Quantum bond vibrations in the cation of triafulvene, C₄H₄⁺

In a Su–Schrieffer–Heeger model without Coulomb terms, 3 π electrons in all, each of spin ½, move on 4 carbon atoms, bonded along 1–2–3–4–2. The one-electron matrix h has −t on each of the 4 bonds, and each t is the coordinate of its own untruncated oscillator, with the potential (t − 1)²/κ and the quantum ω. In units of an unstrained bond's hopping, κ = 0.8 and ω = 0.1. Enclose the ground energy E, counted from the free oscillators' zero-point energy.

Bounds are rounded outwards (lower ones down, upper ones up), and both terms of a bond's energy are rounded so as to lower it. The tables' gaps come from the printed numbers.

At t = 1, det(x + h) = (x + 1)(x³ − x² − 3x + 1). The occupied Hückel levels are −2.170, −0.311, the last singly, which give −4.651. A Lewis structure that doubles 1–2, at t = 1.8, gives E ≤ −1·2.8 = −2.8.

At any geometry the electrons' energy is at least −tr|X| − μ, with X = h − μ, and tr|X| ≤ tr(A + XA⁻¹X)/2 for every matrix A > 0. That is quadratic in the t's, so H lies above a set of softened harmonic oscillators. For μ = 0 and a diagonal A, each atom adds −A/2. A bond gains −ct², with c the mean of 1/A on its two atoms, and its ground energy is −c/(1 − κc) + (ω/2)(√(1 − κc) − 1).
A = 2.2, as in McClelland's bound, gives E ≥ −4·1.1 − 4(0.7143 + 0.0102) = −7.298. Better, take A = 1.7 on the one atom with one bond, 2.2 on the two atoms with two bonds and 2.7 on the one atom with three bonds:
one bond of type 1–3: c = 220/459, 1 − κc = 283/459, energy −0.7774 − 0.0108
one bond of type 2–2: c = 5/11, 1 − κc = 7/11, energy −0.7143 − 0.0102
two bonds of type 2–3: c = 245/594, 1 − κc = 199/297, energy −0.6156 − 0.0091
So E ≥ −(1·1.7 + 2·2.2 + 1·2.7)/2 − 1·0.7882 − 1·0.7245 − 2·0.6247 = −7.1621.

From above, relaxing the bonds to t = 1 + κp, with p the bond order, moves the levels to −3.18, −0.48, at an elastic cost of 1.095. From the unrounded levels, that determinant gives E ≤ −5.745, and mixing in states with one phonon and one electron–hole pair gives E ≤ −5.757 (20 ms). The tables give upper minus lower bound relative to the upper bound's gain over Hückel, here 1.106. The choice A = |X|, with μ at the Fermi level, makes the inequality exact at one geometry, but here μ lies on the half-filled level, so |X| is singular. The first two rows are worked above, and the last bound is a separate certificate with a full matrix A.
A | E ≥ | gap
a number | −7.298 | 139%
by number of bonds | −7.1621 | 127%
optimized (90 ms) | −6.067 | 28%

The optimized A leaves frequencies of 0.09, 0.67, 0.78, 0.83 times ω. Against the determinant it loses 0.322, 75% of that in the potential's minimum and 25% in zero-point energy, while the phonon admixture gains 0.012. Uncertified:
bonds | relaxed t | mean t in the lower bound
1–2 | 1.44 | 1.44
2–3, 2–4 | 1.43 | 1.43
3–4 | 1.56 | 1.55

one change | range of relaxed t | E ≥, optimized A | E ≤ | gap
ω = 0.03 | as above | −6.009 | −5.749 | 24%
ω = 0.3 | as above | −6.221 | −5.780 | 39%
ω = 0.5 | as above | −6.357 | −5.800 | 48%
ω = 1 | as above | −6.654 | −5.841 | 68%
κ = 0.1 | 1.05 to 1.07 | −4.860 | −4.790 | 50%
κ = 0.2 | 1.11 to 1.14 | −5.035 | −4.928 | 39%
κ = 0.3 | 1.16 to 1.21 | −5.208 | −5.067 | 34%
κ = 1.2 | 1.64 to 1.84 | −6.763 | −6.309 | 27%
κ = 1.5 | 1.80 to 2.06 | −7.289 | −6.722 | 27%